Exactly solvable pieces for the spin-1 Heisenberg model on the breathing pyrochlore lattice, J = (1, 1/2)

Spins 1 sit on the infinite breathing pyrochlore lattice. Its 3D cell has four sites (A1 to A4), and A2(0,0,1) is A2 shifted by (0,0,1) cells. Each cell's twelve bonds form two symmetry classes:
class 1, J₁ = 1: A1–A2, A1–A3, A1–A4, A2–A3, A2–A4, A3–A4 (making tetrahedra)
class 2, J₂ = 1/2: A1–A2(0,0,1), A1–A3(0,−1,0), A1–A4(−1,0,0), A2–A3(0,−1,−1), A2–A4(−1,0,−1), A3–A4(−1,1,0) (making tetrahedra)
H = Σ J Sᵢ·Sⱼ counts each bond once, with ħ = 1. Bound the ground-state energy per site, e.

Decimal bounds are rounded outwards (lower ones down, upper ones up). Gaps and percentages come from the printed numbers.

Let cₖ be the mean of ⟨S·S⟩ over class k. The classes have 3/2 and 3/2 bonds per site, so e = (3/2)c₁ + (3/4)c₂. An operator inequality on a small piece, averaged over its symmetry copies, constrains c₁ and c₂ in any state. Minimizing e under such constraints gives a lower bound. A piece's sites are numbered as listed, and a sum of spins shares its letter with its quantum number.

Single bonds allow −2 ≤ c₁, c₂ ≤ 1, so e ≥ −9/2, with the optimum c = (−2, −2).

Stars.
(a) On the four-arm star {A1, A2, A3, A4, A2(0,0,1)}, K = S₂+S₃+S₄+S₅ and T = S₁+K give S₁·K = (1/2)T(T+1) − (1/2)K(K+1) − 1, with minimum −5 at (K, T) = (4, 3) (next −4 at (3, 2), then −3 at (2, 1)). Its bonds 1–2, 1–3, 1–4 (class 1) and 1–5 (class 2) give 3c₁ + c₂ ≥ −5, which the last optimum's −8 violates.
(b) On the six-arm star {A1, A2, A3, A4, A2(0,0,1), A3(0,−1,0), A4(−1,0,0)}, K = S₂+…+S₇ and T = S₁+K give S₁·K = (1/2)T(T+1) − (1/2)K(K+1) − 1, with minimum −7 at (K, T) = (6, 5) (next −6 at (5, 4), then −5 at (4, 3)). Its bonds 1–2, 1–3, 1–4 (class 1) and 1–5, 1–6, 1–7 (class 2) give 3c₁ + 3c₂ ≥ −7, which the last optimum's −12 violates.
By (a) and (b), e = (3/8)(3c₁ + c₂) + (1/8)(3c₁ + 3c₂) ≥ −15/8 − 7/8 = −11/4, now at c = (−4/3, −1).

Simplices.
(c) On the tetrahedron {A1, A2(0,0,1), A3(0,−1,0), A4(−1,0,0)}, T = S₁+S₂+S₃+S₄ gives S₁·S₂ + S₁·S₃ + S₁·S₄ + S₂·S₃ + S₂·S₄ + S₃·S₄ = (1/2)T(T+1) − 4, with minimum −4 at T = 0 (next −3 at 1, then −1 at 2). Its six bonds of class 2 give 6c₂ ≥ −4, which the last optimum's −6 violates.
(d) The tetrahedron {A1, A2, A3, A4} has the levels of (c). Its six bonds of class 1 give 6c₁ ≥ −4, which the last optimum's −8 violates.
By (c) and (d), e = (1/8)(6c₂) + (1/4)(6c₁) ≥ −1/2 − 1 = −3/2, now at c = (−2/3, −2/3).

Complete multipartite pieces gain nothing, as c = (−2/3, −2/3) still satisfies both inequalities kept for these pieces: 4c₁ ≥ −6, from equal weights on the square {A1, A2, A3, A4} (opposite corners first); and 4c₂ ≥ −6, from equal weights on the square {A1, A2(0,0,1), A3(0,−1,0), A4(−1,0,0)} (opposite corners first).

Pieces with weighted inner bonds.
(e) On the 7-site piece {A1, A2, A3, A4, A2(0,0,1), A3(0,−1,0), A4(−1,0,0)}, K = S₂+S₃+S₄, L = S₅+S₆+S₇, M = K+L and T = S₁+M give 2S₁·M + S₅·S₆ + S₅·S₇ + S₆·S₇ + S₂·S₃ + S₂·S₄ + S₃·S₄ = T(T+1) − M(M+1) + (1/2)L(L+1) + (1/2)K(K+1) − 8, with minimum −10 at (K, L, M, T) = (1, 1, 2, 1), (1, 2, 3, 2) and (2, 2, 4, 3) (next −9), up to swapping like groups of sites. Its six class-1 and six class-2 bonds, counted with their weights, give 9c₁ + 9c₂ ≥ −10, which the last optimum's −12 violates.
By (d) and (e), e = (1/8)(6c₁) + (1/12)(9c₁ + 9c₂) ≥ −1/2 − 5/6 = −4/3, now at c = (−2/3, −4/9).

Trial states give upper bounds.
Put A3 and A4 down and A1 and A2 up in every cell. Then 4 of 6 and 4 of 6 bonds are antiparallel, so c = (−1/3, −1/3) and e ≤ −3/4 = −0.75.
On each antiparallel bond, with i up and j down, now apply exp(−2iθ SˣᵢSʸⱼ), and write s = sin θ, u = cos θ. These gates commute, and a partner of spin S shortens a site's mean spin by u^(2S). Summing 2S over a site's partners gives m = 8. With g = uᵐ⁻¹, a gated bond's ⟨S·S⟩ is multiplied by gᵢgⱼ + s(gᵢ + gⱼ), and any other's by u^(2S) for each partner that its ends don't share:
  c₁ = (1/3)u⁸ − (2/3)u¹⁴ − (4/3)su⁷
  c₂ = (1/3)u⁸ − (2/3)u¹⁴ − (4/3)su⁷
At s = 0.18, c ≈ (−0.4511, −0.4511) and e ≤ −1.0149.
Or isolate the bonds {A1, A2} and {A3, A4}, repeated in every cell. Rotation-averaged ground states make all other bonds vanish. So e ≤ (−2 × 2)/4 = −1.

Each row keeps the pieces above it, except in the last column. Gaps run from the exact fractions above to the −1.0149 of the gated state, relative to its magnitude.
pieces added | inequalities kept for these pieces (the strongest for each left side) | e ≥ | gap | e ≥ from these and single bonds
single bonds | 4 | −4.5000 | 343% | −4.5000
stars | 7 | −2.7500 | 171% | −2.7500
simplices | 2 | −1.5000 | 48% | −1.5000
complete multipartite pieces | 2 | −1.5000 | 48% | −3.3750
pieces with weighted inner bonds | 46 | −1.3334 | 31% | −1.3334
The last column also rests on:
  9c₁ ≥ −6, from weights 2 (2–3, 2–4, 3–4) and 1 (1–2, 1–3, 1–4) on the tetrahedron {A1, A2, A3, A4}
  for complete multipartite pieces, e = (3/8)(4c₁) + (3/16)(4c₂) ≥ −9/4 − 9/8 = −27/8
  for pieces with weighted inner bonds, e = (1/12)(9c₁) + (1/12)(9c₁ + 9c₂) ≥ −1/2 − 5/6 = −4/3
Of the inequalities kept in all rows together, 49 aren't printed above, as no bound in the table needs them.

So −1.3334 ≤ e ≤ −1.0149. The gated state leaves slack 1.2934 in (d) and 1.8802 in (e). Multiplied by 1/8 and 1/12, that is 51% and 49% of the gap of 0.3185. With e ≤ −1.0149, single bonds and the lettered inequalities force −0.667 ≤ c₁ ≤ −0.343; −0.667 ≤ c₂ ≤ −0.019.

Varying J₂ alone needs no new inequality. The bound is then a broken line:
J₂ | optimal c | e ≥
0 to 1 | (−2/3, −4/9) | −1 − (2/3)J₂
1 to 2 | (−4/9, −2/3) | −2/3 − J₂